Freezing one spin at a time: a lower bound for an open sawtooth chain of 6 triangles in the attractive Hubbard model

The 13 sites have one orbital each, and the 18 bonds are 1–2–…–7, 1–8, 2–8, 2–9, 3–9, 3–10, 4–10, 4–11, 5–11, 5–12, 6–12, 6–13 and 7–13. The Hamiltonian is H = −t Σ hᵢⱼ + U Σ nᵢ↑nᵢ↓, where hᵢⱼ = Σσ (c†ᵢσ cⱼσ + h.c.) hops along a bond. Here t = 1 and U = −4, so energies are in units of t.

We bound E₀, the lowest energy of this finite lattice model with 12 electrons, from below using only 13×13 matrices.

Bounds are rounded outwards (lower ones down, upper ones up), unless marked “about”. Gaps and percentages come from the printed numbers.

The one-electron levels are −3.077, −2.629, −1.970, −1.230, −0.568, −0.140, 1 (twice), 1.255, 1.320, 1.457, 1.678 and 1.905, so 12 free electrons close a shell below a gap of 1.140. Minimizing the one-body part and the interaction separately gives about −43.23. From above, the best determinant found gives −31.540 and a matrix-product state of bond dimension 200 gives E₀ ≤ −33.845, a correlation energy of 2.305.

Every multiplet has a state with six electrons of each spin. Write H = H↑ + H↓, where H↑ has the up spins' one-body terms and half of the interaction. The down electrons don't move in H↑ (a Falicov–Kimball model), so its minimum is found by freezing them on six sites, lowering those by 2, and filling the lowest six levels. H↓ has the same minimum. There are 1,716 patterns, in 466 symmetry classes, and all were bounded in interval arithmetic in 0.02 s. These are the lowest eight and the highest two. A bond is cut if just one of its ends holds a frozen electron.

frozen on | equivalent patterns | bonds cut | moving electrons there | energy ≥
{1, 7, 9, 10, 11, 12} | 4 | 12 | 4.51 | −17.3377
{1, 6, 9, 10, 11, 12} | 4 | 12 | 4.46 | −17.1881
{1, 5, 7, 9, 10, 12} | 8 | 12 | 4.49 | −17.1528
{1, 4, 7, 9, 10, 12} | 8 | 12 | 4.49 | −17.1526
{1, 5, 7, 9, 10, 11} | 8 | 12 | 4.49 | −17.1518
{1, 6, 7, 9, 10, 11} | 8 | 12 | 4.50 | −17.1471
{2, 6, 9, 10, 11, 12} | 1 | 12 | 4.40 | −17.0386
{2, 4, 7, 9, 10, 12} | 4 | 12 | 4.44 | −17.0042
{1, 2, 7, 8, 9, 13} | 2 | 4 | not unique | −15.7785
{1, 6, 7, 8, 10, 13} | 2 | 6 | 3.47 | −15.7649

With {1, 7, 9, 10, 11, 12} frozen, the filled levels are −3.871, −3.521, −3.048, −2.589, −2.250 and −2.060, and the next is 0.000. No pattern cuts more than its 12 bonds. Before rounding, the filled levels add up to the table's first energy, so E₀ ≥ 2×(−17.3377) = −34.6754. That closes 91% of the distance from −43.23 to the upper bound and leaves 36% of the correlation energy.

Nothing yet makes the frozen and the moving electrons share one density, as the two spins do at Sᶻ = 0 in any multiplet. Adding Σ wᵢ(nᵢ↑ − nᵢ↓) to H↑ and subtracting it from H↓ leaves H unchanged, and keeps the halves mirror images. A moving electron now pays wᵢ and a frozen one −wᵢ. The table gives mean densities per spin and site for the pattern above, each rounded on its own, and tuned values of w, with w₁ = 0.

equivalent sites | frozen | moving | trial state | w
1, 7, 8, 13 | 1/2 | 0.44 | 0.42 | 0
2, 6 | 0 | 0.23 | 0.35 | 0.23
3, 5 | 0 | 0.23 | 0.37 | 0.21
4 | 0 | 0.23 | 0.36 | 0.21
9, 12 | 1 | 0.77 | 0.64 | −0.14
10, 11 | 1 | 0.77 | 0.64 | −0.13

lowest patterns now | bonds cut | filled levels' sum ≥ | Σw over the pattern | energy ≥
{1, 2, 6, 7, 10, 11} | 12 | −16.7893 | 0.2 | −16.9893
{2, 4, 6, 9, 10, 12} | 12 | −16.7292 | 0.26 | −16.9892
{1, 3, 6, 7, 9, 11} | 12 | −16.8180 | 0.17 | −16.9880
{2, 6, 7, 9, 10, 11} | 12 | −16.9280 | 0.06 | −16.9880
{2, 4, 7, 9, 10, 12} | 12 | −16.9577 | 0.03 | −16.9877
{1, 2, 5, 7, 10, 11} | 12 | −16.8074 | 0.18 | −16.9874

So E₀ ≥ 2×(−16.9893) = −33.9786, and the gap shrinks by 84%, to 5.8% of the correlation energy. For other U and electron numbers N the same steps give:

U | N | a lowest pattern at w = 0 | bonds cut | E₀ ≥ | with tuned w | E₀ ≤ (determinant)
0.5 | 12 | {1, 2, 3, 4, 6, 7} | 12 | −18.039 | −17.878 | −17.812
2 | 12 | {1, 2, 3, 4, 6, 7} | 12 | −15.008 | −14.494 | −13.591
4 | 12 | {1, 2, 3, 4, 5, 7} | 12 | −12.025 | −11.538 | −8.704
8 | 12 | {1, 4, 5, 6, 7, 9} | 12 | −8.640 | −8.487 | −5.245
16 | 12 | {1, 6, 7, 9, 10, 11} | 12 | −6.297 | −6.165 | −3.520
−4 | 6 | {2, 4, 6} | 12 | −21.280 | −20.408 | −19.013
−4 | 8 | {1, 3, 5, 6} | 12 | −25.992 | −25.864 | −23.356
−4 | 10 | {1, 5, 7, 9, 10} | 12 | −30.355 | −30.250 | −27.436
−4 | 14 | {1, 7, 8, 9, 10, 11, 12} | 12 | −37.807 | −37.120 | −34.986
−4 | 16 | {1, 7, 8, 9, 10, 11, 12, 13} | 12 | −40.939 | −40.131 | −38.431
−4 | 18 | {1, 3, 7, 8, 9, 10, 11, 12, 13} | 12 | −43.534 | −42.912 | −41.458